Gap of a valence-bond solid of spins 3/2 and 2

An infinite chain repeats the sites A, B, C, D, E, F, of spins 3/2, 3/2, 3/2, 3/2, 2, 2. H = Σhᵢ has 2P(3) on AB, 2P(2) + 2P(3) on BC, 3P(3) on CD, P(5/2) + P(7/2) on DE, P(3) + P(4) on EF and 4P(5/2) + 4P(7/2) on FA, where P(J) projects two neighbours on total spin J. Bound the bulk gap Δ.

All bounds are rounded outwards (lower ones down, upper ones up). The percentage width comes from the printed bounds, as does the percentage after “at least”, which is rounded down.

The ground state Ω has n = 1, 2, 1, 2, 2, 2 spin-½ singlets on AB, BC, CD, DE, EF, FA, which caps J at 2, 1, 2, 3/2, 2, 3/2, and is unique by the AKLT argument. With x = Sᵢ·Sᵢ₊₁:
AB: J = 0, 1, 2, 3 has x = −15/4, −11/4, −3/4, 9/4, so h = (4x + 15)(4x + 11)(4x + 3)/2880
BC: J = 0, 1, 2, 3 has x = −15/4, −11/4, −3/4, 9/4, so h = −(4x + 15)(4x + 11)(x − 3)/180
CD: J = 0, 1, 2, 3 has x = −15/4, −11/4, −3/4, 9/4, so h = (4x + 15)(4x + 11)(4x + 3)/1920
DE: J = 1/2, 3/2, 5/2, 7/2 has x = −9/2, −3, −1/2, 3, so h = −(2x + 9)(x + 3)(x − 4)/90
EF: J = 0, 1, 2, 3, 4 has x = −6, −5, −3, 0, 4, so h = −(x + 6)(x + 5)(x + 3)(3x − 14)/1260
FA: J = 1/2, 3/2, 5/2, 7/2 has x = −9/2, −3, −1/2, 3, so h = −2(2x + 9)(x + 3)(x − 4)/45

Upper bounds. The single mode ΣuᵢSᵢᶻΩ is orthogonal to Ω. Sᵢᶻ raises a bond's total spin J by at most 1, so the bond costs K|uᵢ − uᵢ₊₁|², with K the product of the top J's probability, the mean squared matrix element and the first penalty. Correlations are ⟨SᵢᶻSⱼᶻ⟩ = (Sᵢ+1)(Sⱼ+1)/3 times −n/(n+2) for each bond between.
bond | J: probability | squared element | K | −n/(n+2)
AB | 0: 1/6, 1: 5/12, 2: 5/12 | 2 → 3: 7/20 | 7/24 | −1/3
BC | 0: 3/8, 1: 5/8 | 1 → 2: 2/3 | 5/6 | −1/2
CD | 0: 1/6, 1: 5/12, 2: 5/12 | 2 → 3: 7/20 | 7/16 | −1/3
DE | 1/2: 1/2, 3/2: 1/2 | 3/2 → 5/2: 7/10 | 7/20 | −1/2
EF | 0: 1/5, 1: 9/20, 2: 7/20 | 2 → 3: 4/5 | 7/25 | −1/2
FA | 1/2: 1/2, 3/2: 1/2 | 3/2 → 5/2: 7/10 | 7/5 | −1/2
For uᵢ = (−1)ⁱ a cell has energy 1437/100 and squared norm 13594/429, so Δ ≤ 0.454. Multiplying uᵢ by 0, 1, 0, 1, 4, 1 on A, B, C, D, E, F changes these to 1497/80 and 57245/858, so Δ ≤ 0.281. Optimizing a plane wave that alters Ω's matrix-product tensors on 1, 2, 3 sites (26, 109, 397 parameters, 0.5 s) gives Δ ≤ 0.273, 0.247, 0.242 at a phase per cell of 0. On 2 sites, waves with Sᶻ = 0, 1, 2 give 0.247, 0.247, 0.685.

On three sites the penalized spins of the two bonds overlap by 6j symbols. The lowest sectors of h₁ + h₂ with several states in which both bonds can be penalized:
sites | total spin | bond spins | overlaps | least nonzero level
ABC | 3/2 | 3 × 2,3 | [[√35/20,1/20]] | 7/5
ABC | 5/2 | 3 × 2,3 | [[√10/5,1/5]] | (E − 2)(25E² − 100E + 56) = 0, E = (10 − 2√11)/5
ABC | 7/2 | 3 × 2,3 | [[√3/2,1/2]] | 2
BCD | 3/2 | 2,3 × 3 | [[√35/20], [1/20]] | (E − 2)(50E² − 250E + 273) = 0, E = (25 − √79)/10
BCD | 5/2 | 2,3 × 3 | [[√10/5], [1/5]] | 4/5
BCD | 7/2 | 2,3 × 3 | [[√3/2], [1/2]] | 2
CDE | 1 | 3 × 5/2 | [[√2/10]] | 50E² − 200E + 147 = 0, E = (20 − √106)/10
CDE | 2 | 3 × 5/2,7/2 | [[3√21/35,√7/35]] | (E − 1)(25E² − 100E + 63) = 0, E = (10 − √37)/5
CDE | 3 | 3 × 5/2,7/2 | [[9√7/35,√70/35]] | 2/5
DEF | 3/2 | 5/2,7/2 × 3 | [[3√21/35], [√7/35]] | 3/5
DEF | 5/2 | 5/2,7/2 × 3,4 | [[13√14/70,3√30/70], [3√42/70,√10/70]] | 875E⁴ − 3500E³ + 4710E² − 2420E + 336 = 0, E = 0.2156
DEF | 7/2 | 5/2,7/2 × 3,4 | [[2√105/35,4/7], [√70/14,√6/14]] | (E − 2)(35E² − 70E + 33) = 0, E = (35 − √70)/35
EFA | 3/2 | 3 × 5/2,7/2 | [[3√21/35,√7/35]] | 4/5
EFA | 5/2 | 3,4 × 5/2,7/2 | [[13√14/70,3√42/70], [3√30/70,√10/70]] | 875E⁴ − 8750E³ + 26715E² − 24200E + 5376 = 0, E = 0.3295
EFA | 7/2 | 3,4 × 5/2,7/2 | [[2√105/35,√70/14], [4/7,√6/14]] | (E − 5)(35E² − 175E + 132) = 0, E = 0.9257
FAB | 1 | 5/2 × 3 | [[√2/10]] | 25E² − 150E + 196 = 0, E = (15 − √29)/5
FAB | 2 | 5/2,7/2 × 3 | [[3√21/35], [√7/35]] | (E − 4)(25E² − 150E + 168) = 0, E = (15 − √57)/5
FAB | 3 | 5/2,7/2 × 3 | [[9√7/35], [√70/35]] | (E − 4)(25E² − 150E + 96) = 0, E = (15 − √129)/5
Over all sectors, listed or not, the nonzero levels are at least 0.6733 on ABC; 4/5 on BCD; 2/5 on CDE; 0.2155 on DEF; 0.3294 on EFA; 0.7284 on FAB. As H² ≥ Σ(hᵢ + hᵢ₊₁)² − Σhᵢ², and h² is at most its largest weight times h, H² ≥ γH holds with γ, set by FA, equal to 0.3294 + 0.7284 − 4, which is not positive.

Lower bounds. Let εₘ be the least nonzero level of m consecutive terms with open ends. Terms more than 1 apart commute, so their products are ≥ 0, and ‖h‖ ≤ 4. Squaring the block and adding its translates, as Knabe did, then gives Δ ≥ (mεₘ − 4)/(m − 1), which no length below makes positive. More flexibly, a semidefinite program makes Σᵢⱼhᵢhⱼ/(m − |i − j|) − γΣhᵢ/m + Y⊗1 − 1⊗Y ≥ 0 on the block, where Y acts on the excited states of m − 1 terms, within each total spin. Over all translates Y cancels and only distant products are missing, so H² ≥ γH and Δ ≥ γ.
m | largest matrix | εₘ ≥ | its total spin and sites | unknowns in Y | γ | seconds
2 | 4 | 0.2155 | 5/2, DEF | 10 | fails (≈ −0.79) | 0.06
3 | 13 | 0.2299 | 1, DEFA | 126 | 0.0999 | 0.3
4 | 46 | 0.2375 | 5/2, CDEFA | 1576 | 0.219 | 2
5 | 160 | 0.2397 | 1, DEFABC | – | not run | 0.4

What mattered at m = 4. Each version of that inequality is limited by a worst block state (uncertified), whose products at distance 0, 1, … add up to about the best γ, in units of its energy. With Y = 0 it has 6, 31, 54, 9% of its energy on successive terms, whereas Y forces equal shares, on average over where the block starts.
version | % of its energy in the leading parts of h | products by distance | γ
Y = 0 | EF(3): 52, DE(5/2): 30, FA(5/2): 8, CD(3): 6, the rest: 4 | 1.379, −1.604, 0.145, 0.001 | none
no products beyond distance 1 | EF(3): 32, DE(5/2): 20, AB(3): 15, FA(5/2): 11, the rest: 22 | 1.792, −1.873 | none
full | EF(3): 48, DE(5/2): 32, FA(5/2): 6, CD(3): 5, the rest: 9 | 1.376, −1.280, 0.114, 0.010 | 0.219

So 0.219 ≤ Δ ≤ 0.242, a width of 9.5% of the upper bound. The bound from the best explicit u above is too high by at least 16%.